# Superexchange as a rigorous lower bound: one Si–N π bond and one unpaired electron of the radical CN=[SiH] with its C–N bond stretched to 2.75 Å

The radical CH₄NSi (SMILES CN=[SiH]), with its C–N bond stretched from 1.44 to 2.75 Å. Bond lengths in Å: N–Si 1.61. We keep 3 electrons in 3 atom-centred combinations of ROHF/6-31G* orbitals of the doublet, and freeze the other 28. They are 1 = sp(C), 2 = p(N), 3 = sp(Si). Only the Coulomb integrals (pp|qq) are kept, and the mean field of the others is included in h.

H = Σ h_pq E_pq + ½ Σ (pq|rs) (E_pq E_rs − δ_qr E_ps), where E_pq = a†_p↑ a_q↑ + a†_p↓ a_q↓. It is defined by these rounded integrals, in units of 10 millihartree, with h_pq = h_qp and (pq|rs) = (qp|rs) = (rs|pq). Any others are zero.
h11 = −74, h22 = −90, h33 = −80, h12 = −5, h13 = −1, h23 = 11
(11|11) = 60, (11|22) = 23, (11|33) = 13, (22|22) = 70, (22|33) = 27, (33|33) = 43

Proved bounds are rounded outwards, and the gaps between them come from the printed numbers. Means, estimates and other approximate numbers below are rounded one at a time, so a list of them can miss its exact total in the last digit, and one that shows as zero may just be small. The bounds and gains that are used to compare choices come from unrounded coefficients, so a proof with rounded ones can differ from them. Choices that are combined are tuned again together, so their gains do not simply add.

The aim is to bound the lowest energy E of 3 electrons from below, starting from the limit of weak hopping. Write n_p = E_pp, T_pq = E_pq + E_qp and S_p for the spin in orbital p, with numbers in place of subscripts, as in T12.

## Charges, spins and hops

H = D − 5 T12 − T13 + 11 T23,
where D depends only on the occupations. It is Σ h_pp n_p, plus (pp|pp) for each doubly occupied orbital, plus (pp|qq) n_p n_q for each p < q.

Writing the occupations of orbitals 1 to 3 in a row, D is lowest for 111, where it is −181. If the hops t T_pq between two singly occupied orbitals lead to occupations that are higher by Δ and Δ′, second-order perturbation theory lowers their singlet by J ≈ 2t²/Δ + 2t²/Δ′. That is Anderson's superexchange, which is an estimate and not a bound.

| hop | t | rise in D | estimated J |
| --- | --- | --- | --- |
| T12 | −5 | 39 (to 201), 45 (to 021) | 2.39 |
| T13 | −1 | 49 (to 210), 28 (to 012) | 0.11 |
| T23 | 11 | 43 (to 120), 16 (to 102) | 20.75 |

## A trial state

H is small enough to diagonalize numerically, so we use the ground state to choose the total spin and up to six ways to pair the spins. Start from a spin state Φ with the occupations 111, creating the electrons in the order of their orbitals. A bracket [pq] means that the spins of p and q are ↑↓ − ↓↑, and any other lone spin is up. Then mix in the hops, with amplitudes that are tuned between 0 and twice the estimate −t/Δ, and rounded:
Φ = 10[23] − [12]
X = 0.11 E12 + 0.13 E21 + 0.07 E31 − 0.25 E23 − 0.48 E32
ψ = (1 + X + X²/2) Φ
Summing exactly over its determinants gives, for the main couplings and hops,
⟨S1·S2⟩ ≈ −0.05, ⟨S2·S3⟩ ≈ −0.53
⟨T12⟩ ≈ 0.27, ⟨T23⟩ ≈ −1.68
The hops contribute −19.87 to its energy and the rest of H −174.55, both rounded up, so E ≤ −194.42.

## Completing the square on each hop

When orbitals p and q hold two electrons, T_pq connects only their singlet |s⟩ to |20⟩ and |02⟩, each with the amplitude √2. For any α, α′ > 0 take the vectors x = α|20⟩ + √2 t|s⟩ and y = α′|02⟩ + √2 t|s⟩. The nonnegative operator xx†/α + yy†/α′ is then that part of t T_pq, plus α|20⟩⟨20| + α′|02⟩⟨02| + J|s⟩⟨s|. When they hold one or three electrons, T_pq has the eigenvalues ±1, so t T_pq + |t| ≥ 0. Altogether,
t T_pq ≥ −F(n_p, n_q) − J |s⟩⟨s|, with J = 2t²/α + 2t²/α′,
where F(2, 0) = α, F(0, 2) = α′, F = |t| when n_p + n_q is odd, and F = 0 otherwise. On singly occupied orbitals |s⟩⟨s| = ¼ − S_p·S_q.

A larger α gives a smaller J, but it is taken from the energy of the ionic occupations, which mustn't sink below the rest. So α can be about Δ, less |t| for each other hop that the transfer leaves with an odd number of electrons, plus the spin energy that the transfer destroys. Occupations with two transfers limit the sum of two α, and at a fixed sum, Σ t²/α is least with each α in proportion to |t|. These values were tuned numerically, and each J is rounded up. To allow for rounding, the tuning for a proof keeps 1.5 millihartree to spare on all the occupations but those of Φ.

| hop | Σ of the sizes of the other hops at its ends | α | α′ | J |
| --- | --- | --- | --- | --- |
| T12 | 12 | 41 | 47 | 2.29 |
| T13 | 16 | 47 | 26 | 0.12 |
| T23 | 6 | 51 | 24 | 14.83 |

Now H is at least D − Σ F plus spin terms. These are −J/4 for each hop whose orbitals are both singly occupied, and the Heisenberg model
2.29 S1·S2 + 0.12 S1·S3 + 14.83 S2·S3

## Bounding the spins

Each S_p·S_q lies between −¾ and ¼, which gives about −12.93. But a spin can't satisfy all its couplings at once, so split the model into clusters and bound each whole. Three spins with the couplings a, b and c have their lowest doublet at −(a + b + c)/4 − ½ √(a² + b² + c² − ab − bc − ca), because adding (a + b + c)/4 leaves an operator whose square is constant on doublets.

- 2.29 S1·S2 + 0.12 S1·S3 + 14.83 S2·S3 has a, b, c = 2.29, 0.12, 14.83, so the lowest doublet is near −11.19 and the state with all spins up near 4.31. It is at least −11.19.

With −J/4 for each hop between lone spins, summed and rounded down, the spin terms in 111 are at least −11.19 − 4.31 = −15.5.

## Checking the occupations

An empty or doubly occupied orbital has no spin, so it drops out of its clusters, and what is left of each is bounded in the same way, rounding down. What remains is a classical problem: to find the lowest total among the 7 ways to occupy the orbitals. The closest contenders are these.

| occupations | D − D(111) | Σ F | spin terms, at least | total |
| --- | --- | --- | --- | --- |
| 111 | 0 | 0 | −15.5 | −15.5 |
| 102 | 16 | 30 | 0 | −14 |
| 012 | 28 | 42 | 0 | −14 |
| 201 | 39 | 53 | 0 | −14 |
| 120 | 43 | 57 | 0 | −14 |
| 021 | 45 | 59 | 0 | −14 |
| 210 | 49 | 63 | 0 | −14 |

Hence E ≥ −181 − 15.5 = −196.5.

The lower bound is at most 2.08 below the upper bound. Evaluating each nonnegative part in ψ shows where that slack lies.

| part | slack |
| --- | --- |
| the squares for T12 | 1.00 |
| the squares for T13 | 0.42 |
| the squares for T23 | 0.22 |
| the bounds on the spin terms | 0.00 |
| occupations whose total isn't the lowest | 0.43 |
| rounding of the total and of the rows above | 0.01 |

## Result

So −196.50 ≤ E ≤ −194.42 is proved for this Hamiltonian. The window is 2.08 wide (about 21 millihartree). Diagonalizing in floating point gives E ≈ −194.44, which isn't part of the proof.

# The same method for 3 electrons in 4 orbitals of the radical [B]=CC with its C2–C3 bond stretched to 3.05 Å

The radical C₂H₄B (SMILES [B]=CC, with its heavy atoms numbered from the left), with its C2–C3 bond stretched from 1.51 to 3.05 Å. We keep 3 electrons in 4 atom-centred combinations of ROHF/6-31G* orbitals of the doublet, and freeze the other 18. They are 1 = sp(C2→C3), 2 = p(C3→C2), 3 = sp(B), 4 = p(B). Only the Coulomb integrals (pp|qq) and the larger exchange integrals (pq|pq) are kept, and the mean field of the others is included in h.

H = Σ h_pq E_pq + ½ Σ (pq|rs) (E_pq E_rs − δ_qr E_ps), where E_pq = a†_p↑ a_q↑ + a†_p↓ a_q↓. It is defined by these rounded integrals, in units of 10 millihartree, with h_pq = h_qp and (pq|rs) = (qp|rs) = (rs|pq). Any others are zero.
h11 = −90, h22 = −73, h33 = −87, h44 = −71, h12 = −6, h13 = 3, h14 = −11, h24 = 1, h34 = 1
(11|11) = 62, (11|22) = 24, (11|33) = 25, (11|44) = 29, (22|22) = 59, (22|33) = 13, (22|44) = 14, (33|33) = 54, (33|44) = 45, (44|44) = 49
(34|34) = 6

The aim is to bound the lowest energy E of 3 electrons from below, starting from the limit of weak hopping.

## Charges, spins and hops

An exchange integral K = (pq|pq) contributes −2K S_p·S_q − ½ K n_p n_q, and also moves a pair between the occupations (n_p, n_q) = (2, 0) and (0, 2) with the amplitude K. Adding K to the energy of each of those two makes that pair hopping a square. Dropping these squares leaves
H ≥ D − 6 T12 + 3 T13 − 11 T14 + T24 + T34 − 12 S3·S4,
where D depends only on the occupations. It is Σ h_pp n_p, plus (pp|pp) for each doubly occupied orbital, plus ((pp|qq) − ½ K) n_p n_q for each p < q, less K where they hold (2, 0) or (0, 2).

Writing the occupations of orbitals 1 to 4 in a row, D is lowest for 1110, where it is −188.

| hop | t | rise in D | estimated J |
| --- | --- | --- | --- |
| T12 | −6 | 33 (to 2010), 40 (to 0210) | 3.98 |
| T13 | 3 | 45 (to 2100), 15 (to 0120) | 1.60 |
| T14 | −11 | 26 (to 0111) | none |
| T24 | 1 | 36 (to 1011) | none |
| T34 | 1 | 21 (to 1101) | none |

## A trial state

H is small enough to diagonalize numerically, so we use the ground state to choose the total spin and up to six ways to pair the spins. Start from a spin state Φ with the occupations 1110, creating the electrons in the order of their orbitals. A bracket [pq] means that the spins of p and q are ↑↓ − ↓↑, and any other lone spin is up. Then mix in the hops, with amplitudes that are tuned between 0 and twice the estimate −t/Δ, and rounded:
Φ = [12]
X = 0.19 E12 + 0.13 E21 − 0.1 E13 − 0.14 E31 + 0.37 E41 − 0.04 E43
ψ = (1 + X + X²/2) Φ
Summing exactly over its determinants gives, for the main couplings and hops,
⟨S1·S2⟩ ≈ −0.60, ⟨S1·S3⟩ ≈ −0.01
⟨T12⟩ ≈ 1.04, ⟨T13⟩ ≈ −0.20, ⟨T14⟩ ≈ 0.63
The hops contribute −13.56 to its energy and the rest of H −182.05, both rounded up, so E ≤ −195.61.

## Completing the square on each hop

These values were tuned numerically, and each J is rounded up.

| hop | Σ of the sizes of the other hops at its ends | α | α′ | J |
| --- | --- | --- | --- | --- |
| T12 | 15 | 24 | 40 | 4.8 |
| T13 | 18 | 21 | 19 | 1.81 |
| T14 | 11 | 15 | 47 | 21.29 |
| T24 | 18 | 6.5 | 47 | 0.36 |
| T34 | 15 | 0.28 | 0.39 | 12.28 |

A hop that has an odd number of electrons in 1110 itself would lose a whole |t| there. But its two values of F need only have a product of at least t², so move most of the cost to the other side:
T14: F(0, 1) = 24 and F(1, 0) = 5.05
T24: F(0, 1) = 7.7 and F(1, 0) = 0.13
T34: F(0, 1) = 2.6 and F(1, 0) = 0.39

Now H is at least D − Σ F plus spin terms. These are −J/4 for each hop whose orbitals are both singly occupied, and the Heisenberg model
4.8 S1·S2 + 1.81 S1·S3 + 21.29 S1·S4 + 0.36 S2·S4 + 0.28 S3·S4

## Bounding the spins

In 1110 only orbitals 1, 2 and 3 have spins, so concentrate on the couplings among those, and bound each of the others by itself. Each S_p·S_q lies between −¾ and ¼, which gives about −4.96. But a spin can't satisfy all its couplings at once, so split the model into clusters and bound each whole.

- 4.8 S1·S2 + 1.81 S1·S3 has a, b, c = 4.8, 1.81, 0, so the lowest doublet is near −3.75 and the state with all spins up near 1.65. It is at least −3.76.

With −J/4 for each hop between lone spins, summed and rounded down, the spin terms in 1110 are at least −3.76 − 1.66 = −5.42.

## Checking the occupations

What remains is a classical problem: to find the lowest total among the 16 ways to occupy the orbitals. The closest contenders are these.

| occupations | D − D(1110) | Σ F | spin terms, at least | total |
| --- | --- | --- | --- | --- |
| 1110 | 0 | 5.57 | −5.42 | −10.99 |
| 0120 | 15 | 25.41 | 0 | −10.41 |
| 1101 | 21 | 5.6 | −26.46 | −11.06 |
| 0111 | 26 | 33 | −3.64 | −10.64 |
| 2010 | 33 | 42.39 | 0 | −9.39 |
| 0210 | 40 | 49.89 | 0 | −9.89 |
| 0102 | 44 | 54.39 | 0 | −10.39 |
| 2001 | 57 | 66.3 | 0 | −9.3 |
| 1002 | 57 | 67.39 | 0 | −10.39 |
| 0201 | 58 | 67.6 | 0 | −9.6 |

The other 6 have totals of at least −6. Hence E ≥ −188 − 11.06 = −199.06.

The lower bound is at most 3.45 below the upper bound.

| part | slack |
| --- | --- |
| the squares for T12 | 0.58 |
| the squares for T13 | 0.51 |
| the squares for T14 | 0.56 |
| the squares for the weaker hops | 1.24 |
| the squares for pair hopping | 0.06 |
| the bounds on the spin terms | 0.16 |
| occupations whose total isn't the lowest | 0.34 |

## Letting α depend on the other orbitals

A transfer can cost much less once other electrons have moved, and a single α has to respect the cheapest case. The least rise in D for each of the main hops between lone spins, first from 1110 and then from any occupations with one electron at each of its ends, is: T12, 33 and 33; T13, 15 and 15.

The other orbitals' occupations commute with T_pq, so its squares may depend on them. When they differ from those in 1110, use other values β and β′ in place of α and α′. The singlet then costs 2t²/β + 2t²/β′, and any excess over J, rounded up, becomes F(1, 1).

With everything optimized again and nothing rounded, the bound would be about −198.70 without any β. From there, using β for one hop would gain (computed, not proved): T12, 0.03; T13, 0.13. Doing it for all of these would gain 0.17. That is too little of the gap of 3.45 to be worth a second proof.

## Result

So −199.06 ≤ E ≤ −195.61 is proved for this Hamiltonian. The window is 3.45 wide (about 35 millihartree). Diagonalizing in floating point gives E ≈ −195.75, which isn't part of the proof.

# The same method for the π electrons of the molecule C=C(C)N=O with its C2–C3 bond stretched to 3.00 Å

The molecule C₃H₅NO (SMILES C=C(C)N=O, with its heavy atoms numbered from the left), with its C2–C3 bond stretched from 1.49 to 3.00 Å. Bond lengths in Å: C1–C2 1.34; N–O 1.22. We keep 4 electrons in 4 atom-centred combinations of RHF/6-31G orbitals, and freeze the other 34. They are 1 = p(C1), 2 = p(C2), 3 = p(N), 4 = p(O). Only the Coulomb integrals (pp|qq) are kept, and the mean field of the others is included in h.

H = Σ h_pq E_pq + ½ Σ (pq|rs) (E_pq E_rs − δ_qr E_ps), where E_pq = a†_p↑ a_q↑ + a†_p↓ a_q↓. It is defined by these rounded integrals, in units of 10 millihartree, with h_pq = h_qp and (pq|rs) = (qp|rs) = (rs|pq). Any others are zero.
h11 = −105, h22 = −124, h33 = −147, h44 = −146, h12 = −15, h14 = 1, h23 = −13, h34 = −16
(11|11) = 61, (11|22) = 33, (11|33) = 22, (11|44) = 15, (22|22) = 63, (22|33) = 33, (22|44) = 22, (33|33) = 76, (33|44) = 38, (44|44) = 81

The aim is to bound the lowest energy E of 4 electrons from below, starting from the limit of weak hopping.

## Charges, spins and hops

H = D − 15 T12 + T14 − 13 T23 − 16 T34,
where D depends only on the occupations. It is Σ h_pp n_p, plus (pp|pp) for each doubly occupied orbital, plus (pp|qq) n_p n_q for each p < q.

Writing the occupations of orbitals 1 to 4 in a row, D is lowest for 1111, where it is −359.

| hop | t | rise in D | estimated J |
| --- | --- | --- | --- |
| T12 | −15 | 29 (to 2011), 29 (to 0211) | 31.03 |
| T14 | 1 | 82 (to 2110), 30 (to 0112) | 0.09 |
| T23 | −13 | 48 (to 1201), 25 (to 1021) | 20.56 |
| T34 | −16 | 55 (to 1120), 26 (to 1102) | 29.00 |

## A trial state

H is small enough to diagonalize numerically, so we use the ground state to choose the total spin and up to six ways to pair the spins. Start from a spin state Φ with the occupations 1111, creating the electrons in the order of their orbitals. A bracket [pq] means that the spins of p and q are ↑↓ − ↓↑. Then mix in the hops, with amplitudes that are tuned between 0 and twice the estimate −t/Δ, and rounded:
Φ = 5[12][34] − [13][24]
X = 0.35 E12 + 0.37 E21 − 0.02 E14 − 0.07 E41 + 0.21 E23 + 0.38 E32 + 0.24 E34 + 0.45 E43
ψ = (1 + X + X²/2) Φ
Summing exactly over its determinants gives, for the main couplings and hops,
⟨S1·S2⟩ ≈ −0.53, ⟨S2·S3⟩ ≈ −0.11, ⟨S3·S4⟩ ≈ −0.53
⟨T12⟩ ≈ 1.53, ⟨T23⟩ ≈ 0.57, ⟨T34⟩ ≈ 1.47
The hops contribute −54.237 to its energy and the rest of H −344.536, both rounded up, so E ≤ −398.77.

## Completing the square on each hop

These values were tuned numerically, and each J is rounded up.

| hop | Σ of the sizes of the other hops at its ends | α | α′ | J |
| --- | --- | --- | --- | --- |
| T12 | 14 | 46 | 37 | 21.95 |
| T14 | 31 | 2.5 | 1.9 | 1.86 |
| T23 | 31 | 25 | 32 | 24.09 |
| T34 | 14 | 52 | 40 | 22.65 |

Now H is at least D − Σ F plus spin terms. These are −J/4 for each hop whose orbitals are both singly occupied, and the Heisenberg model
21.95 S1·S2 + 1.86 S1·S4 + 24.09 S2·S3 + 22.65 S3·S4

## Bounding the spins

Each S_p·S_q lies between −¾ and ¼, which gives about −52.91. But a spin can't satisfy all its couplings at once, so split the model into clusters and bound each whole. The formula for three spins also gives the lowest singlet of four spins, with a, b, c = J12 + J34, J13 + J24, J14 + J23 in terms of their couplings. Every level of four spins that isn't a singlet appears among the four states with one spin down.

- 21.95 S1·S2 + 1.86 S1·S4 + 24.09 S2·S3 + 22.65 S3·S4 has a, b, c = 44.6, 0, 25.95, so the lowest singlet is near −37.04, the lowest state with one spin down near −22.24 and the state with all spins up near 17.64. It is at least −37.04.

With −J/4 for each hop between lone spins, summed and rounded down, the spin terms in 1111 are at least −37.04 − 17.64 = −54.68.

## Checking the occupations

What remains is a classical problem: to find the lowest total among the 19 ways to occupy the orbitals. The closest contenders are these.

| occupations | D − D(1111) | Σ F | spin terms, at least | total |
| --- | --- | --- | --- | --- |
| 1111 | 0 | 0 | −54.68 | −54.68 |
| 2011 | 29 | 60 | −22.66 | −53.66 |
| 0202 | 51 | 103.9 | 0 | −52.9 |
| 2020 | 80 | 132.5 | 0 | −52.5 |

The other 15 have totals of at least −49.96. Hence E ≥ −359 − 54.68 = −413.68.

The lower bound is at most 14.91 below the upper bound.

| part | slack |
| --- | --- |
| the squares for T12 | 1.93 |
| the squares for T14 | 0.62 |
| the squares for T23 | 4.71 |
| the squares for T34 | 2.20 |
| the bounds on the spin terms | 0.36 |
| occupations whose total isn't the lowest | 5.08 |
| rounding of the total and of the rows above | 0.01 |

## Letting α depend on the other orbitals

The least rise in D for each of the main hops between lone spins, first from 1111 and then from any occupations with one electron at each of its ends, is: T12, 29 and 25; T14, 30 and 3; T23, 25 and −2; T34, 26 and 22.

The other orbitals' occupations commute with T_pq, so its squares may depend on them. When they differ from those in 1111, use other values β and β′ in place of α and α′.

With everything optimized again and nothing rounded, the bound would be about −413.04 without any β. From there, using β for one hop would gain (computed, not proved): T12, 2.71; T14, 1.21; T23, 6.40; T34, 3.02. Doing it for all of these would gain 6.52. A hop can help with others though not alone, so start from all of them, and leave out each in turn, smallest gain first, if nine tenths of that total remains. Do it for T23.

| hop | α | α′ | J | β, β′ and F(1, 1) |
| --- | --- | --- | --- | --- |
| T12 | 41 | 41 | 21.96 | none |
| T14 | 4.1 | 3.2 | 1.12 | none |
| T23 | 63 | 40 | 13.82 | 16, 15, 29.84 |
| T34 | 66 | 37 | 21.6 | none |

The clusters become
- 21.96 S1·S2 + 1.12 S1·S4 + 13.82 S2·S3 + 21.6 S3·S4 has a, b, c = 43.56, 0, 14.94, so the lowest singlet is near −33.79, the lowest state with one spin down near −16.34 and the state with all spins up near 14.63. It is at least −33.8.

With −J/4 for each hop between lone spins, summed and rounded down, the spin terms in 1111 are at least −33.8 − 14.63 = −48.43.

| occupations | D − D(1111) | Σ F | spin terms, at least | total |
| --- | --- | --- | --- | --- |
| 1111 | 0 | 0 | −48.43 | −48.43 |
| 1021 | 25 | 71 | −1.12 | −47.12 |
| 1102 | 26 | 51 | −21.96 | −46.96 |
| 2011 and one more with the same numbers | 29 | 55 | −21.6 | −47.6 |
| 0112 | 30 | 64.04 | −13.83 | −47.87 |
| 1201 | 48 | 94 | −1.12 | −47.12 |
| 0202 | 51 | 97.2 | 0 | −46.2 |
| 1120 | 55 | 80 | −21.96 | −46.96 |
| 2020 | 80 | 126.1 | 0 | −46.1 |

The other 9 have totals of at least −21. Hence E ≥ −359 − 48.43 = −407.43.

The lower bound is at most 8.66 below the upper bound.

| part | slack |
| --- | --- |
| the squares for T12 | 1.90 |
| the squares for T14 | 0.45 |
| the squares for T23 | 2.32 |
| the squares for T34 | 1.61 |
| the bounds on the spin terms | 0.01 |
| occupations whose total isn't the lowest | 2.36 |
| rounding of the total and of the rows above | 0.01 |

## Result

So −407.43 ≤ E ≤ −398.77 is proved for this Hamiltonian. The window is 8.66 wide (about 87 millihartree). Diagonalizing in floating point gives E ≈ −400.84, which isn't part of the proof.

# The same method for two O–F σ bonds of oxygen difluoride with its F1–O and O–F3 bonds stretched to 1.80 Å

Oxygen difluoride (F₂O, SMILES FOF, with its heavy atoms numbered from the left), with its F1–O and O–F3 bonds stretched from 1.37 to 1.80 Å. We keep 4 electrons in 4 atom-centred combinations of RHF/cc-pVDZ orbitals, and freeze the other 22. They are 1 = p(F1→O), 2 = p(O→F1), 3 = p(O→F3), 4 = p(F3→O). Only the Coulomb integrals (pp|qq) and the larger exchange integrals (pq|pq) are kept, and the mean field of the others is included in h.

H = Σ h_pq E_pq + ½ Σ (pq|rs) (E_pq E_rs − δ_qr E_ps), where E_pq = a†_p↑ a_q↑ + a†_p↓ a_q↓. It is defined by these rounded integrals, in units of 5 millihartree, with h_pq = h_qp and (pq|rs) = (qp|rs) = (rs|pq). Any others are zero.
h11 = −346, h22 = −418, h33 = −418, h44 = −346, h12 = −27, h14 = −2, h23 = −5, h34 = −27
(11|11) = 186, (11|22) = 71, (11|33) = 61, (11|44) = 40, (22|22) = 166, (22|33) = 147, (22|44) = 61, (33|33) = 166, (33|44) = 71, (44|44) = 186
(23|23) = 9

The aim is to bound the lowest energy E of 4 electrons from below, starting from the limit of weak hopping.

## Charges, spins and hops

An exchange integral K = (pq|pq) contributes −2K S_p·S_q − ½ K n_p n_q, and also moves a pair between the occupations (n_p, n_q) = (2, 0) and (0, 2) with the amplitude K. Adding K to the energy of each of those two makes that pair hopping a square. Dropping these squares leaves
H ≥ D − 27 T12 − 2 T14 − 5 T23 − 27 T34 − 18 S2·S3,
where D depends only on the occupations. It is Σ h_pp n_p, plus (pp|pp) for each doubly occupied orbital, plus ((pp|qq) − ½ K) n_p n_q for each p < q, less K where they hold (2, 0) or (0, 2).

Writing the occupations of orbitals 1 to 4 in a row, D is lowest for 1111, where it is −1081.5.

| hop | t | rise in D | estimated J |
| --- | --- | --- | --- |
| T12 | −27 | 84.5 (to 2011), 125.5 (to 0211) | 28.87 |
| T14 | −2 | 146 (to 2110), 146 (to 0112) | 0.11 |
| T23 | −5 | 14.5 (to 1201), 14.5 (to 1021) | 6.90 |
| T34 | −27 | 125.5 (to 1120), 84.5 (to 1102) | 28.87 |

## A trial state

H is small enough to diagonalize numerically, so we use the ground state to choose the total spin and up to six ways to pair the spins. Start from a spin state Φ with the occupations 1111, creating the electrons in the order of their orbitals. A bracket [pq] means that the spins of p and q are ↑↓ − ↓↑. Then mix in the hops, with amplitudes that are tuned between 0 and twice the estimate −t/Δ, and rounded:
Φ = 5[12][34] + [13][24]
X = 0.28 E12 + 0.22 E21 + 0.08 E23 + 0.08 E32 + 0.22 E34 + 0.28 E43
ψ = (1 + X + X²/2) Φ
Summing exactly over its determinants gives, for the main couplings and hops,
⟨S1·S2⟩ ≈ −0.63, ⟨S2·S3⟩ ≈ 0.07, ⟨S3·S4⟩ ≈ −0.63
⟨T12⟩ ≈ 1.39, ⟨T34⟩ ≈ 1.39
The hops contribute −75.536 to its energy and the rest of H −1053.065, both rounded up, so E ≤ −1128.60.

## Completing the square on each hop

These values were tuned numerically, and each J is rounded up.

| hop | Σ of the sizes of the other hops at its ends | α | α′ | J |
| --- | --- | --- | --- | --- |
| T12 | 7 | 96 | 96 | 30.38 |
| T14 | 54 | 3.4 | 3.4 | 4.71 |
| T23 | 54 | 8.7 | 8.7 | 11.5 |
| T34 | 7 | 96 | 96 | 30.38 |

Now H is at least D − Σ F plus spin terms. These are −J/4 for each hop whose orbitals are both singly occupied, and the Heisenberg model
30.38 S1·S2 + 4.71 S1·S4 − 6.5 S2·S3 + 30.38 S3·S4

## Bounding the spins

Each S_p·S_q lies between −¾ and ¼, which gives about −50.73. But a spin can't satisfy all its couplings at once, so split the model into clusters and bound each whole.

- 30.38 S1·S2 + 4.71 S1·S4 − 6.5 S2·S3 + 30.38 S3·S4 has a, b, c = 60.76, 0, −1.79, so the lowest singlet is near −45.58, the lowest state with one spin down near −15.74 and the state with all spins up near 14.74. It is at least −45.58.

With −J/4 for each hop between lone spins, summed and rounded down, the spin terms in 1111 are at least −45.58 − 19.25 = −64.83.

## Checking the occupations

What remains is a classical problem: to find the lowest total among the 19 ways to occupy the orbitals. The closest contenders are these.

| occupations | D − D(1111) | Σ F | spin terms, at least | total |
| --- | --- | --- | --- | --- |
| 1111 | 0 | 0 | −64.83 | −64.83 |
| 1201 and one more with the same numbers | 14.5 | 62.7 | −4.72 | −52.92 |
| 2011 and one more with the same numbers | 84.5 | 103 | −30.39 | −48.89 |
| 2020 and one more with the same numbers | 140.5 | 204.1 | 0 | −63.6 |

The other 12 have totals of at least −7.89. Hence E ≥ −1081.5 − 64.83 = −1146.33.

The lower bound is at most 17.73 below the upper bound.

| part | slack |
| --- | --- |
| the squares for T12 | 2.09 |
| the squares for T34 | 2.09 |
| the squares for the weaker hops | 3.34 |
| the squares for pair hopping | 0.15 |
| the bounds on the spin terms | 0.55 |
| occupations whose total isn't the lowest | 9.50 |
| rounding of the total and of the rows above | 0.01 |

## Letting α depend on the other orbitals

The least rise in D for each of the main hops between lone spins, first from 1111 and then from any occupations with one electron at each of its ends, is: T12, 84.5 and 15; T14, 146 and 126; T23, 14.5 and −5.5; T34, 84.5 and 15.

The other orbitals' occupations commute with T_pq, so its squares may depend on them. When they differ from those in 1111, use other values β and β′ in place of α and α′.

With everything optimized again and nothing rounded, the bound would be about −1146.02 without any β. From there, using β for one hop would gain (computed, not proved): T12, 9.56; T14, 1.36; T23, 2.87; T34, 9.56. Doing it for all of these would gain 11.63. A hop can help with others though not alone, so start from all of them, and leave out each in turn, smallest gain first, if nine tenths of that total remains. Do it for T12 and T34.

| hop | α | α′ | J | β, β′ and F(1, 1) |
| --- | --- | --- | --- | --- |
| T12 | 97 | 138 | 25.6 | 87, 87, 7.92 |
| T14 | 7 | 7 | 2.29 | none |
| T23 | 11 | 11 | 9.1 | none |
| T34 | 138 | 97 | 25.6 | 87, 87, 7.92 |

The clusters become
- 25.6 S1·S2 + 2.29 S1·S4 − 8.9 S2·S3 + 25.6 S3·S4 has a, b, c = 51.2, 0, −6.61, so the lowest singlet is near −38.55, the lowest state with one spin down near −14.45 and the state with all spins up near 11.15. It is at least −38.55.

With −J/4 for each hop between lone spins, summed and rounded down, the spin terms in 1111 are at least −38.55 − 15.65 = −54.2.

| occupations | D − D(1111) | Σ F | spin terms, at least | total |
| --- | --- | --- | --- | --- |
| 1111 | 0 | 0 | −54.2 | −54.2 |
| 1201 and one more with the same numbers | 14.5 | 65 | −2.3 | −52.8 |
| 2011 and one more with the same numbers | 84.5 | 111.92 | −25.6 | −53.02 |
| 1120 and one more with the same numbers | 125.5 | 152.92 | −25.6 | −53.02 |
| 2020 and one more with the same numbers | 140.5 | 192 | 0 | −51.5 |

The other 10 have totals of at least 33.5. Hence E ≥ −1081.5 − 54.2 = −1135.7.

The lower bound is at most 7.10 below the upper bound.

| part | slack |
| --- | --- |
| the squares for T12 | 0.70 |
| the squares for T34 | 0.70 |
| the squares for the weaker hops | 2.88 |
| the squares for pair hopping | 0.15 |
| the bounds on the spin terms | 0.20 |
| occupations whose total isn't the lowest | 2.47 |

## Result

So −1135.70 ≤ E ≤ −1128.60 is proved for this Hamiltonian. The window is 7.10 wide (about 36 millihartree). Diagonalizing in floating point gives E ≈ −1129.31, which isn't part of the proof.